A conformal image of the disc, of degree 13 and with twofold symmetry

The region is the image of |z| < 1 under f = z + z³/3 + 3z⁵/20 + 3z⁷/28 + z⁹/12 + 3z¹¹/44 + 3z¹³/52. Bound the lowest eigenvalue λ of the continuum −∇² with a hard wall.

Bounds are rounded outwards (lower ones down, upper ones up). Gaps and percentages come from the printed bounds.

Here f′ = 1 + z² + 3z⁴/4 + 3z⁶/4 + 3z⁸/4 + 3z¹⁰/4 + 3z¹²/4. As (1 − z²)f′ = 1 − z⁴/4 − 3z¹⁴/4 has a positive real part, f is close-to-convex and so one-to-one (Kaplan). Pulled back to the disc, with z = r exp(iθ), the problem is −∇²ψ = λ|f′|²ψ. The area is π(1 + 1/3 + 9/80 + 9/112 + 1/16 + 9/176 + 9/208) ≤ 1.68310π, so with j = 2.4048255…, Faber–Krahn gives λ ≥ j²/1.68310 ≥ 3.436. The trial state 1 − r² gives λ ≤ 1/(1/6 + 1/60 + 3/1120 + 1/896 + 1/1760 + 3/9152 + 3/14560) ≤ 5.313. The torsion function solves −∇²w₁ = |f′|² term by term:

source | term of w₁ | ∫source×w₁/π
1 | (1 − r²)/4 | 0.156432
r⁴ | (1 − r⁶)/36 | 0.028268
9r⁸/16 | 9(1 − r¹⁰)/1600 | 0.006647
9r¹²/16 | 9(1 − r¹⁴)/3136 | 0.003663
9r¹⁶/16 | (1 − r¹⁸)/576 | 0.002325
9r²⁰/16 | 9(1 − r²²)/7744 | 0.001609
9r²⁴/16 | 9(1 − r²⁶)/10816 | 0.001181
2r² × cos 2θ | (r² − r⁴)/6 × cos 2θ | 0.021997
3r⁶/2 × cos 2θ | (r² − r⁸)/40 × cos 2θ | 0.007043
9r¹⁰/8 × cos 2θ | 9(r² − r¹²)/1120 × cos 2θ | 0.002950
9r¹⁴/8 × cos 2θ | (r² − r¹⁶)/224 × cos 2θ | 0.001890
9r¹⁸/8 × cos 2θ | (r² − r²⁰)/352 × cos 2θ | 0.001317
9r²²/8 × cos 2θ | 9(r² − r²⁴)/4576 × cos 2θ | 0.000971
3r⁴/2 × cos 4θ | 3(r⁴ − r⁶)/40 × cos 4θ | 0.003900
3r⁸/2 × cos 4θ | (r⁴ − r¹⁰)/56 × cos 4θ | 0.002198
9r¹²/8 × cos 4θ | (r⁴ − r¹⁴)/160 × cos 4θ | 0.001062
9r¹⁶/8 × cos 4θ | 9(r⁴ − r¹⁸)/2464 × cos 4θ | 0.000743
9r²⁰/8 × cos 4θ | (r⁴ − r²²)/416 × cos 4θ | 0.000550
3r⁶/2 × cos 6θ | 3(r⁶ − r⁸)/56 × cos 6θ | 0.001558
3r¹⁰/2 × cos 6θ | (r⁶ − r¹²)/72 × cos 6θ | 0.001001
9r¹⁴/8 × cos 6θ | 9(r⁶ − r¹⁶)/1760 × cos 6θ | 0.000524
9r¹⁸/8 × cos 6θ | 9(r⁶ − r²⁰)/2912 × cos 6θ | 0.000387
3r⁸/2 × cos 8θ | (r⁸ − r¹⁰)/24 × cos 8θ | 0.000713
3r¹²/2 × cos 8θ | (r⁸ − r¹⁴)/88 × cos 8θ | 0.000495
9r¹⁶/8 × cos 8θ | 9(r⁸ − r¹⁸)/2080 × cos 8θ | 0.000273
3r¹⁰/2 × cos 10θ | 3(r¹⁰ − r¹²)/88 × cos 10θ | 0.000334
3r¹⁴/2 × cos 10θ | (r¹⁰ − r¹⁶)/104 × cos 10θ | 0.000244
3r¹²/2 × cos 12θ | 3(r¹² − r¹⁴)/104 × cos 12θ | 0.000119

The last column adds up to m₁ ≤ 0.25040. The disc with the same torsional rigidity πm₁ has a lower level (Kohler-Jobin), so λ ≥ j²/√(8m₁) ≥ 4.0860. Iterate −∇²wₙ₊₁ = |f′|²wₙ exactly, with mₙ = ∫|f′|²wₙ/π and m₀ = area/π. Then wₙ has the energy m₂ₙ₋₁/m₂ₙ, an upper bound, and the variance m₂ₙ₋₂/m₂ₙ − (m₂ₙ₋₁/m₂ₙ)². From below, Payne–Rayner's (∫ψ)² ≥ (4π/λ)∫ψ² gives λ²ⁿ⁺¹ ≥ 4/m₂ₙ, and Temple can use λ₂ ≥ 6.87, twice Faber–Krahn's bound (Krahn–Szegő).

n | m₂ₙ₋₁ | m₂ₙ | variance | Payne–Rayner | Temple | upper | Temple's gap/upper | time so far
1 | 0.2503951 | 0.04948629 | 8.409 | 4.3237 | 0.414 | 5.060 | 92% | 10 ms
2 | 0.01013568 | 0.002094732 | 0.212 | 4.5309 | 4.734 | 4.839 | 2.2% | 70 ms
3 | 0.0004342448 | 9.012692×10⁻⁵ | 0.0275 | 4.6119 | 4.804 | 4.8182 | 0.29% | 0.2 s

The best mixtures of the first two, three and four iterates put λ in [4.758, 4.825], [4.8120, 4.8144] and [4.814207, 4.814219]. Against the last upper bound, Faber–Krahn is 29% too low, and Kohler-Jobin 15%.